Closed-form bounds for a 16-site piece of the square lattice in the Hubbard model

The sites, with one orbital each, lie on a square grid:

 1   2   3       4   5
 6   7   8   9  10  11
    12      13
    14  15  16

The 19 nearest-neighbour bonds are 1–2–3, 4–5, 6–7–8–9–10–11, 14–15–16, 1–6, 2–7, 3–8, 4–10, 5–11, 7–12, 9–13, 12–14 and 13–16. The Hamiltonian is H = −t Σ hᵢⱼ + U Σ nᵢ↑nᵢ↓, where hᵢⱼ = Σσ (c†ᵢσ cⱼσ + h.c.) hops along a bond. Here t = 1 and U = 8, so energies are in units of t.

We bracket E₀, the lowest energy of this finite lattice model with 16 electrons, from the bond graph and its spectrum. Working figures are rounded, while bounds come from interval arithmetic.

Bounds are rounded outwards (lower ones down, upper ones up), and working figures to the nearest. Gaps and percentages come from the printed bounds, and a percentage after “at least” is rounded down.

The graph is bipartite, with the eight sites 1, 3, 4, 7, 9, 11, 14 and 16 on one sublattice and eight on the other, so by Lieb's theorem the ground state has spin 0. Its adjacency matrix A has two zero eigenvalues, and the others are ±x, where y = x² solves y⁷ − 19y⁶ + 136y⁵ − 465y⁴ + 794y³ − 640y² + 202y − 12 = 0. So x = 2.64788, 2.20377, 1.76548, 1.48770, 1.06476, 0.76952 and 0.27585. Dropping the repulsion gives E₀ ≥ −2Σx ≥ −20.430.

At half filling the repulsion equals 4Σ(nᵢ − 1)². Shared equally among each site's bonds, it leaves 19 dimers, whose lowest states are singlets at w/2 − √(w²/4 + 4), with w the mean of 8/degree over the two ends.

degrees | bonds | w | energy ≥
2 and 2 | 7 | 4 | −0.8285
2 and 3 | 6 | 10/3 | −0.9368
2 and 4 | 2 | 3 | −1.0000
3 and 3 | 2 | 8/3 | −1.0704
3 and 4 | 2 | 7/3 | −1.1488

These add up to −17.8587. Give each site all of its repulsion and half of each hop. Its d neighbours act as one orbital with hopping √d/2, so that star's lowest energy is 2 − √(4 + d). With 11 of degree 2, four of degree 3 and one of degree 4, E₀ ≥ −11×0.4495 − 4×0.6458 − 0.8285 = −8.3562.

Langer and Mattis's bound splits H − 32 by spin, into two copies of Tσ + 2Σsᵢ(nᵢσ − ½), where Tσ is one spin's hopping and sᵢ = 2nᵢ,−σ − 1 = ±1 is conserved. With s the diagonal matrix of those signs, each is at least −½tr√(A² + 4 − 2(As + sA)). Changing sign on one sublattice reverses only the last term, so by concavity it can be dropped:
E₀ ≥ 32 − tr√(A² + 4) ≈ 32 − 2(3.3183 + 2.9760 + 2.6678 + 2.4926 + 2.2658 + 2.1429 + 2.0189) − 2×2 = −7.7646, and the certified bound is E₀ ≥ −7.765.

For upper bounds, let the two spins fill the negative levels of −A with opposite staggered potentials ±Δ. At Δ = 3.7, with ω = √(x² + Δ²), each eigenvalue ±x contributes −x²/ω to the hopping energy and Δ/ω to the total staggered moment.

x | eigenvalues | ω | x²/ω | Δ/ω
2.64788 | 2 | 4.5499 | 1.5410 | 0.8132
2.20377 | 2 | 4.3066 | 1.1277 | 0.8591
1.76548 | 2 | 4.0996 | 0.7603 | 0.9025
1.48770 | 2 | 3.9879 | 0.5550 | 0.9278
1.06476 | 2 | 3.8502 | 0.2945 | 0.9610
0.76952 | 2 | 3.7792 | 0.1567 | 0.9790
0.27585 | 2 | 3.7103 | 0.0205 | 0.9972
0.00000 | 2 | 3.7000 | 0.0000 | 1.0000

The hopping energy is −8.9114, and the moment per site is m = 0.92998. Each site's double occupancy is (1 − mᵢ²)/4, and uneven moments only lower the total, so this spin-density wave's repulsion is at most 32(1 − m²) ≈ 4.3244, and E₀ ≤ −4.587. A self-consistent unrestricted determinant reaches −4.595, with |n↑ − n↓| = 0.94 (1, 3, 4, 5, 6, 11, 12, 13, 14, 15, 16), 0.92 (2), 0.91 (8, 9, 10) and 0.89 (7) on the sites in brackets.

A product of singlets puts the two-electron ground state on 1–6, 2–3, 4–10, 5–11, 7–12, 8–9, 13–16 and 14–15 (4 − √20 = −0.47214 each). The other 11 bonds average to zero, so E₀ ≤ −3.777.

With the unrestricted determinant, −7.765 ≤ E₀ ≤ −4.595, a gap of 69% of that state's binding energy from separate sites. A matrix-product state of bond dimension 200 reaches −5.838, so at least 39% of that gap is on the upper side. Redoing the closed-form constructions at other U gives:

U | E₀ ≥ | ≤ spin-density wave | ≤ product of singlets | gap to the best of these
0.5 | −18.802 | −18.471 | −14.124 | 1.8%
1 | −17.389 | −16.549 | −12.492 | 5.1%
2 | −15.048 | −13.050 | −9.888 | 15%
4 | −11.664 | −8.380 | −6.627 | 39%
16 | −4.453 | −2.353 | −1.969 | 89%